How much do the electrons of the uranium atom repel?

The uranium atom has 92 electrons and a fixed nucleus, with H = Σᵢ(−½∇ᵢ² − 92/rᵢ) + W (continuum, nonrelativistic, atomic units), where W sums 1/rᵢⱼ over 4186 pairs. Bound ⟨W⟩ and ⟨Σ1/rᵢ⟩ in an exact ground state, of energy E.

Bounds are rounded outwards (lower ones down, upper ones up). The gap and percentages come from the printed numbers.

The Hartree–Fock determinant [Rn] 5f⁴ 6d 7s ⁷L gives E ≤ −25664. So for any number t, a lower bound L on H + tW gives, in the ground state, t⟨W⟩ ≥ L − E ≥ L + 25664. Smearing the 92 electrons to Gaussians of width s lowers their repulsion, and their difference from a screening charge (charges q shaped like exp(−r²/a²)) has a positive Coulomb energy. Dropping that square gives Onsager's inequality W ≥ Σᵢu(rᵢ) − D, with u(r) = maxₛ[Σq erf(r/√(a² + s²))/r − 1/(√(2π)s)] and D = ΣΣqq′/√(π(a² + a′²)). That leaves independent electrons, whose lowest levels we add up. At t = 0, (q, a) = (4, 0.024), (16.1, 0.088), (39, 0.28), (30.8, 0.93) gives D ≤ 9996.11 (the unrounded sum of self-energies near 266, 1175, 2167, 407 and cross terms near 797, 626, 149, 2414, 599, 1396). At a few radii, with one term for each Gaussian and the smeared electron's self-energy last, adding the terms as rounded:

r | best s | u(r) | screened charge 92 − ru
0.01 | 0.012 | 161 + 204 + 157 + 37 − 33 = 526 | 86.7
0.03 | 0.017 | 113 + 195 + 156 + 37 − 23 = 478 | 77.7
0.1 | 0.035 | 40.0 + 139.2 + 149.7 + 37.2 − 11.4 = 354.7 | 56.5
0.3 | 0.084 | 13.3 + 53.6 + 110.9 + 36.0 − 4.7 = 209.1 | 29.3
1 | 0.30 | 4.00 + 16.10 + 38.98 + 26.25 − 1.33 = 84.00 | 8.0
3 | 1.2 | 1.33 + 5.36 + 12.99 + 10.21 − 0.33 = 29.56 | 3.3
10 | 4.2 | 0.400 + 1.609 + 3.897 + 3.077 − 0.095 = 8.888 | 3.1

Lower bounds on the filled levels of −½∇² − 92/r + u are 1s² −3721.28, 2s² −649.51, 2p⁶ −630.05, 3s² −165.22, 3p⁶ −155.31, 3d¹⁰ −136.31, 4s² −42.00, 4p⁶ −37.35, 4d¹⁰ −28.58, 4f¹⁴ −16.45, 5s² −9.29, 5p⁶ −7.45, 5d¹⁰ −4.20, 6s² −1.61, 6p⁶ −1.16, 6d⁶ −0.61, so E ≥ −16090.60 − 9996.11 ≥ −26087. That gap, 423 or 1.6% of the upper bound's size, gets divided by t, so t can't be small, while a large t distorts the atom.

The ground state's kinetic energy is |E| (virial theorem), so rescaling it gives the sharper 2|E| − t⟨W⟩ ≤ 2√(|E||L|). As |E| − √(|E||L|) grows with |E| here, 25664 may stand for |E|. The table shows both versions.

t | L | ⟨W⟩, plain | ⟨W⟩, rescaled
−1 | −39273 | ≤ 13609 | ≤ 12167
−0.7 | −34617 | ≤ 12790 | ≤ 11835
−0.5 | −31830 | ≤ 12332 | ≤ 11669
−0.3 | −29310 | ≤ 12154 | ≤ 11750
−0.2 | −28155 | ≤ 12455 | ≤ 12167
−0.15 | −27605 | ≤ 12940 | ≤ 12705
−0.07 | −26768 | ≤ 15772 | ≤ 15606
0.07 | −25457 | ≥ 2957 | ≥ 2963
0.15 | −24791 | ≥ 5820 | ≥ 5870
0.2 | −24404 | ≥ 6300 | ≥ 6379
0.3 | −23693 | ≥ 6570 | ≥ 6701
0.5 | −22487 | ≥ 6354 | ≥ 6563
0.7 | −21528 | ≥ 5908 | ≥ 6167

At t = −0.5, with u and D multiplied by 0.5, (q, a) = (2.4, 0.018), (9.7, 0.058), (31.5, 0.16), (48.3, 0.41) gives 0.5D ≤ 7001.64 (the unrounded sum of self-energies near 63.8, 324, 1237, 1135 and cross terms near 216, 265, 159, 1013, 638, 1950) and, per electron, the lower bounds 1s² −3930.05, 2s² −812.26, 2p⁶ −801.37, 3s² −283.33, 3p⁶ −277.14, 3d¹⁰ −265.31, 4s² −126.78, 4p⁶ −123.33, 4d¹⁰ −116.75, 4f¹⁴ −107.48, 5s² −68.62, 5p⁶ −66.75, 5d¹⁰ −63.21, 5f¹⁴ −58.38, so H + tW ≥ −24828.36 − 7001.64 ≥ −31830. Hence ⟨W⟩ ≤ 2(25664 − √(25664 × 31830))/(−0.5) ≤ 11669.

At t = 0.3, with u and D multiplied by 1.3, (q, a) = (4.3, 0.025), (17.1, 0.098), (34.9, 0.33), (15.3, 1.1) gives 1.3D ≤ 9347.57 (the unrounded sum of self-energies near 384, 1547, 1914, 110 and cross terms near 1066, 665, 87.7, 2543, 348, 682) and, per electron, the lower bounds 1s² −3647.01, 2s² −599.33, 2p⁶ −575.79, 3s² −135.81, 3p⁶ −124.45, 3d¹⁰ −102.77, 4s² −26.43, 4p⁶ −21.68, 4d¹⁰ −12.94, 5s² −3.17, 5p⁶ −1.78, 4f¹⁴ −1.56, 6s² −0.04, 5d⁶ −0.01, 6p⁶ −0.01, 7s² −0.01, 7p⁶ −0.01, 8s² −0.01, so H + tW ≥ −14344.94 − 9347.57 ≥ −23693. Hence ⟨W⟩ ≥ 2(25664 − √(25664 × 23693))/0.3 ≥ 6701.

So 6701 ≤ ⟨W⟩ ≤ 11669, around the determinant's 9584. The width is 52% of that value and 12 times the energy gap, and rescaling removed 11% of the plain interval. The virial theorem also gives 92⟨Σ1/rᵢ⟩ = ⟨W⟩ + 2|E|, so ⟨Σ1/rᵢ⟩ is between (6701 + 51328)/92 ≥ 630 and (11669 + 52174)/92 ≤ 694. The determinant has 2 × 91.4 + 2 × 21.7 + 6 × 21.7 + 2 × 8.6 + 6 × 8.5 + 10 × 8.5 + 2 × 3.9 + 6 × 3.8 + 10 × 3.6 + 14 × 3.4 + 2 × 1.8 + 6 × 1.7 + 10 × 1.5 + 4 × 1.0 + 2 × 0.7 + 6 × 0.6 + 1 × 0.4 + 1 × 0.2 ≈ 662, subshell by subshell. The ratio of repulsion to nuclear attraction, ⟨W⟩/(⟨W⟩ + 2|E|), lies between 0.113 and 0.186, where Thomas–Fermi theory has 1/7.